How low can the lattice energy of rigid-ion ZnAl₂O₄ be, over all crystal structures?

Ions are modelled as classical hard spheres with central point charges: Zn²⁺ of radius 0.6 Å, Al³⁺ of radius 0.55 Å and O²⁻ of radius 1.4 Å. Two ions that don't overlap have the energy Z_i Z_j/r, with r in Å, so the unit is e²/(4πε₀ Å), about 14.4 eV. The radii only define a model, which needn't reproduce a real compound. Bound E₀, the infimum of the Ewald energy per formula unit over all periodic arrangements with the composition ZnAl₂O₄, at any density and with any cell.

Bounds are rounded outwards (lower ones down, upper ones up), and the separate crystals' energies up. Gaps come from the printed bounds, as does the final percentage saved, which is rounded up.

Onsager spreads each charge over its ion's surface. By Newton's theorem no pair energy changes, and the total with the self-energies Z²/(2R) is a nonnegative field energy. So E₀ ≥ −(4/0.6 + 18/0.55 + 16/1.4)/2 ≈ −(6.6667 + 32.7273 + 11.4286)/2 ≥ −25.42. Shells of like sign may overlap, since that only lowers their repulsion. So the cations' shells can grow by δ if the anions' shrink by δ. The best δ solves 4/(0.6 + δ)² + 18/(0.55 + δ)² = 16/(1.4 − δ)², and δ = 0.5 gives E₀ ≥ −(4/1.1 + 18/1.05 + 16/0.9)/2 ≈ −(3.6364 + 17.1429 + 17.7778)/2 ≥ −19.28.

The contact distances are Zn–Zn 1.2, Zn–Al 1.15, Zn–O 2, Al–Al 1.1, Al–O 1.95, O–O 2.8, and the radius ratios are 0.43 and 0.39. Each structure type (or its antitype) below has its free parameters tuned within a range and is shrunk until ions touch. Only the nearest shells are listed.
type | O around Zn | O around Al | touching, to 0.5% | volume (Å³) | E, at most
spinel | 4 at 2.01, 12 at 3.60 | 6 at 2.07, 2 at 3.58 | O–O | 79.7 | −15.337
K₂NiF₄ (c/a = 2.8) | 4 at 2.00, 2 at 2.12 | 1 at 1.95, 4 at 2.52 | Zn–O, Al–O | 89.8 | −13.983
The first is Fd-3m (origin choice 1) with a = 8.608, Zn at (0, 0, 0), Al at (5/8, 5/8, 5/8), O at (0.385, 0.385, 0.385). Separate crystals, ZnO (rock salt type, −3.495) + Al₂O₃ (corundum type, −12.395), give −15.890, which is lower.
The spinel type lies 3.943 above the better smearing bound. No shells overlap in it, so all of that is field energy.

More generally, replace each pair energy by a smooth h_ij(r) that is no larger beyond contact. If the matrix of Fourier transforms ĥ_ij(k) is positive semidefinite, the sum of h over all pairs and self-pairs is a sum of squares over k, so E₀ ≥ −[h_ZnZn(0) + 2h_AlAl(0) + 4h_OO(0)]/2. A semidefinite program takes h_ij as a Gaussian-smoothed pair energy plus a polynomial in r² times a Gaussian, and interval arithmetic verifies it. Its dual is the relaxed optimum, a set of neighbour shells (uncertified, and counted only above 0.02 neighbours) that no crystal need have. Gaps are relative to the best lattice energy found.
method | O touching Zn | O touching Al | h_ZnZn(0), h_AlAl(0), h_OO(0) | lower bound | gap | seconds (per Gaussian width)
ionic radii | – | – | 6.667, 16.364, 2.857 | −25.42 | 60% | –
shifted radii | – | – | 3.636, 8.571, 4.444 | −19.28 | 21% | –
degree 3 | 4.7 | 7.38 | 2.847, 6.651, 4.435 | −16.95 | 6.7% | 0.6
degree 7 | 4.31 | 6.56 | 2.7272, 6.3584, 4.3923 | −16.507 | 3.9% | 0.8
degree 15 | 4.25 | 6.46 | 2.7488, 6.4079, 4.3354 | −16.454 | 3.5% | 1.4
degree 23 | 4.24 | 6.46 | 2.749, 6.407, 4.335 | −16.452 | 3.5% | 2.6
So −16.452 ≤ E₀ ≤ −15.890.

nearest shells | relaxed optimum | spinel type
Zn around Zn | 9.18 at 3.20, 1.52 at 3.93 | 4 at 3.73, 12 at 6.09
Al around Zn | 2.17 at 3.15, 8.04 at 5.26 | 12 at 3.57, 16 at 5.59
O around Zn | 4.24 at 2.00, 8.18 at 3.56 | 4 at 2.01, 12 at 3.60
Al around Al | 11.6 at 3.10, 1.96 at 3.81 | 6 at 3.04, 12 at 5.27
O around Al | 6.46 at 1.95, 13.2 at 3.51 | 6 at 2.07, 2 at 3.58
O around O | 12.5 at 2.80, 9.48 at 4.18 | 3 at 2.80, 6 at 3.05
Without the hard cores between like charges, the bound falls to −17.21, and the optimum has O–O pairs at 2.37.

So forming ZnAl₂O₄ from the separate crystals above can save at most 3.6% of their lattice energy.